Temple–Kato bounds from the top down for a hindered plane rotor

(a) A plane rotor has H = −d²/dθ² + V with V = −2 cos θ + (1/5) cos 2θ, on 2π-periodic functions and in units of its rotational constant. E₀ < E₁ < … are its levels among states even in θ. Starting from a crude lower bound on E₂, enclose E₁ and then E₀.
(b) As in (a), with V = −2 cos θ + (1/2) cos 2θ.
(c) As in (a), with V = −2 cos θ + cos 2θ.

Bounds are rounded outwards (lower ones down, upper ones up), and energy variances are rounded up. Gaps and percentages come from the rounded numbers as printed.

(a) With c = cos θ ∈ [−1, 1], V = 2c²/5 − 2c − 1/5.

Without V, level n is n². Since
  V + 9/5 = 2c²/5 − 2c + 8/5 = (1 − c)(8/5 − 2c/5) ≥ 0
min–max gives E₂ ≥ 4 − 9/5 = 11/5.

Write η for a state's mean energy and σ² for its variance. For χ = −1 + c + c², (H − 2)χ = 2c⁴/5 − 8c³/5 − 3c²/5 + 4c/5 + 1/5. Averaging over the normalized measure, ⟨cⁿ⁺²⟩/⟨cⁿ⟩ = (n + 1)/(n + 2) and odd moments vanish, so ⟨c²⟩ = 1/2, ⟨c⁴⟩ = 3/8, ⟨c⁶⟩ = 5/16 and ⟨c⁸⟩ = 35/128. Then
  ‖χ‖² = ⟨c⁴ + 2c³ − c² − 2c + 1⟩ = 3/8 − 1/2 + 1 = 7/8
  (χ, (H − 2)χ) = ⟨2c⁶/5 − 6c⁵/5 − 13c⁴/5 + 9c³/5 + 8c²/5 − 3c/5 − 1/5⟩ = 1/8 − 39/40 + 4/5 − 1/5 = −1/4
  ‖(H − 2)χ‖² = ⟨4c⁸/25 − 32c⁷/25 + 52c⁶/25 + 64c⁵/25 − 51c⁴/25 − 8c³/5 + 2c²/5 + 8c/25 + 1/25⟩ = 7/160 + 13/20 − 153/200 + 1/5 + 1/25 = 27/160
so η₁ = 2 + (−1/4)/(7/8) = 12/7 and σ₁² = (27/160)/(7/8) − (2/7)² = 109/980. As (H − E₁)(H − 11/5) ≥ 0, E₁ ≥ 12/7 − (109/980)/(11/5 − 12/7) = 101/68 > 1.48529.

Now E₁ ≥ 7/5 serves in Temple's inequality for the lowest level. For ψ = 1 + 5c/4 + 5c²/12, (H + 1)ψ = c⁴/6 − c³/3 − c²/10 + c/4 − 1/30. With the same moments,
  ‖ψ‖² = ⟨25c⁴/144 + 25c³/24 + 115c²/48 + 5c/2 + 1⟩ = 25/384 + 115/96 + 1 = 869/384
  (ψ, (H + 1)ψ) = ⟨5c⁶/72 + 5c⁵/72 − 7c⁴/24 − 17c³/48 + 143c²/720 + 5c/24 − 1/30⟩ = 25/1152 − 7/64 + 143/1440 − 1/30 = −25/1152
  ‖(H + 1)ψ‖² = ⟨c⁸/36 − c⁷/9 + 7c⁶/90 + 3c⁵/20 − 151c⁴/900 − c³/36 + 83c²/1200 − c/60 + 1/900⟩ = 35/4608 + 7/288 − 151/2400 + 83/2400 + 1/900 = 539/115200
so η = −1 + (−25/1152)/(869/384) = −2632/2607 and σ² = (539/115200)/(869/384) − (25/2607)² < 0.00198. Thus E₀ ≥ −2632/2607 − 0.00198/(7/5 + 2632/2607) > −1.01042.

Since E₀ ≤ −2632/2607, also (H + 2632/2607)(H − E₁) ≥ 0, and χ gives Kato's E₁ ≤ 12/7 + (109/980)/(12/7 + 2632/2607) < 1.75512.

So −1.01042 ≤ E₀ ≤ −1.00958, a gap of 0.11% of the zero-point energy (0.790). Numerically (uncertified) E₀ ≈ −1.009818. On the same scale the lower bound misses it by 0.076%, and the upper by 0.030%. The interval 1.48529 ≤ E₁ ≤ 1.75512, around the numerical 1.707819, is 9.9% of the numerical spacing.

(b) With c = cos θ ∈ [−1, 1], V = c² − 2c − 1/2.

Without V, level n is n². Since
  V + 3/2 = c² − 2c + 1 = (1 − c)² ≥ 0
min–max gives E₂ ≥ 4 − 3/2 = 5/2.

For χ = −1 + c + c², (H − 2)χ = c⁴ − c³ − 3c²/2 + c/2 + 1/2. Averaging over the normalized measure, ⟨cⁿ⁺²⟩/⟨cⁿ⟩ = (n + 1)/(n + 2) and odd moments vanish, so ⟨c²⟩ = 1/2, ⟨c⁴⟩ = 3/8, ⟨c⁶⟩ = 5/16 and ⟨c⁸⟩ = 35/128. Then
  ‖χ‖² = ⟨c⁴ + 2c³ − c² − 2c + 1⟩ = 3/8 − 1/2 + 1 = 7/8
  (χ, (H − 2)χ) = ⟨c⁶ − 7c⁴/2 + 5c²/2 − 1/2⟩ = 5/16 − 21/16 + 5/4 − 1/2 = −1/4
  ‖(H − 2)χ‖² = ⟨c⁸ − 2c⁷ − 2c⁶ + 4c⁵ + 9c⁴/4 − 5c³/2 − 5c²/4 + c/2 + 1/4⟩ = 35/128 − 5/8 + 27/32 − 5/8 + 1/4 = 15/128
so η₁ = 2 + (−1/4)/(7/8) = 12/7 and σ₁² = (15/128)/(7/8) − (2/7)² = 41/784. As (H − E₁)(H − 5/2) ≥ 0, E₁ ≥ 12/7 − (41/784)/(5/2 − 12/7) = 145/88 > 1.6477.

Now E₁ ≥ 8/5 serves in Temple's inequality for the lowest level. For ψ = 1 + c + c²/6, (H + 1)ψ = c⁴/6 + 2c³/3 − c²/4 − c/2 + 1/6. With the same moments,
  ‖ψ‖² = ⟨c⁴/36 + c³/3 + 4c²/3 + 2c + 1⟩ = 1/96 + 2/3 + 1 = 161/96
  (ψ, (H + 1)ψ) = ⟨c⁶/36 + 5c⁵/18 + 19c⁴/24 + c³/3 − 13c²/18 − c/3 + 1/6⟩ = 5/576 + 19/64 − 13/36 + 1/6 = 1/9
  ‖(H + 1)ψ‖² = ⟨c⁸/36 + 2c⁷/9 + 13c⁶/36 − c⁵/2 − 79c⁴/144 + 17c³/36 + c²/6 − c/6 + 1/36⟩ = 35/4608 + 65/576 − 79/384 + 1/12 + 1/36 = 119/4608
so η = −1 + (1/9)/(161/96) = −451/483 and σ² = (119/4608)/(161/96) − (32/483)² < 0.0111. Thus E₀ ≥ −451/483 − 0.0111/(8/5 + 451/483) > −0.9382.

Since E₀ ≤ −451/483, also (H + 451/483)(H − E₁) ≥ 0, and χ gives Kato's E₁ ≤ 12/7 + (41/784)/(12/7 + 451/483) < 1.7341.

So −0.9382 ≤ E₀ ≤ −0.9337, a gap of 0.80% of the zero-point energy (0.564). Numerically (uncertified) E₀ ≈ −0.93551. On the same scale the lower bound misses it by 0.48%, and the upper by 0.32%. The interval 1.6477 ≤ E₁ ≤ 1.7341, around the numerical 1.70411, is 3.3% of the numerical spacing.

(c) With c = cos θ ∈ [−1, 1], V = 2c² − 2c − 1.

Without V, level n is n². Since
  V + 3/2 = 2c² − 2c + 1/2 = 2(c − 1/2)² ≥ 0
min–max gives E₂ ≥ 4 − 3/2 = 5/2.

For χ = −1 + c + 5c²/4, (H − 2)χ = 5c⁴/2 − c³/2 − 11c²/4 + 1/2. Averaging over the normalized measure, ⟨cⁿ⁺²⟩/⟨cⁿ⟩ = (n + 1)/(n + 2) and odd moments vanish, so ⟨c²⟩ = 1/2, ⟨c⁴⟩ = 3/8, ⟨c⁶⟩ = 5/16 and ⟨c⁸⟩ = 35/128. Then
  ‖χ‖² = ⟨25c⁴/16 + 5c³/2 − 3c²/2 − 2c + 1⟩ = 75/128 − 3/4 + 1 = 107/128
  (χ, (H − 2)χ) = ⟨25c⁶/8 + 15c⁵/8 − 103c⁴/16 − 9c³/4 + 27c²/8 + c/2 − 1/2⟩ = 125/128 − 309/128 + 27/16 − 1/2 = −1/4
  ‖(H − 2)χ‖² = ⟨25c⁸/4 − 5c⁷/2 − 27c⁶/2 + 11c⁵/4 + 161c⁴/16 − c³/2 − 11c²/4 + 1/4⟩ = 875/512 − 135/32 + 483/128 − 11/8 + 1/4 = 71/512
so η₁ = 2 + (−1/4)/(107/128) = 182/107 and σ₁² = (71/512)/(107/128) − (32/107)² < 0.0765. As (H − E₁)(H − 5/2) ≥ 0, E₁ ≥ 182/107 − 0.0765/(5/2 − 182/107) > 1.605.

Now E₁ ≥ 8/5 serves in Temple's inequality for the lowest level. For ψ = 1 + 3c/4, (H + 1)ψ = 3c³/2 + c²/2 − 5c/4. With the same moments,
  ‖ψ‖² = ⟨9c²/16 + 3c/2 + 1⟩ = 9/32 + 1 = 41/32
  (ψ, (H + 1)ψ) = ⟨9c⁴/8 + 15c³/8 − 7c²/16 − 5c/4⟩ = 27/64 − 7/32 = 13/64
  ‖(H + 1)ψ‖² = ⟨9c⁶/4 + 3c⁵/2 − 7c⁴/2 − 5c³/4 + 25c²/16⟩ = 45/64 − 21/16 + 25/32 = 11/64
so η = −1 + (13/64)/(41/32) = −69/82 and σ² = (11/64)/(41/32) − (13/82)² = 733/6724. Thus E₀ ≥ −69/82 − (733/6724)/(8/5 + 69/82) = −887/1001 > −0.887.

Since E₀ ≤ −69/82, also (H + 69/82)(H − E₁) ≥ 0, and χ gives Kato's E₁ ≤ 182/107 + 0.0765/(182/107 + 69/82) < 1.732.

So −0.887 ≤ E₀ ≤ −0.841, a gap of 7.2% of the zero-point energy (0.640). Numerically (uncertified) E₀ ≈ −0.8605. On the same scale the lower bound misses it by 4.1%, and the upper by 3.0%. The interval 1.605 ≤ E₁ ≤ 1.732, around the numerical 1.6977, is 5.0% of the numerical spacing.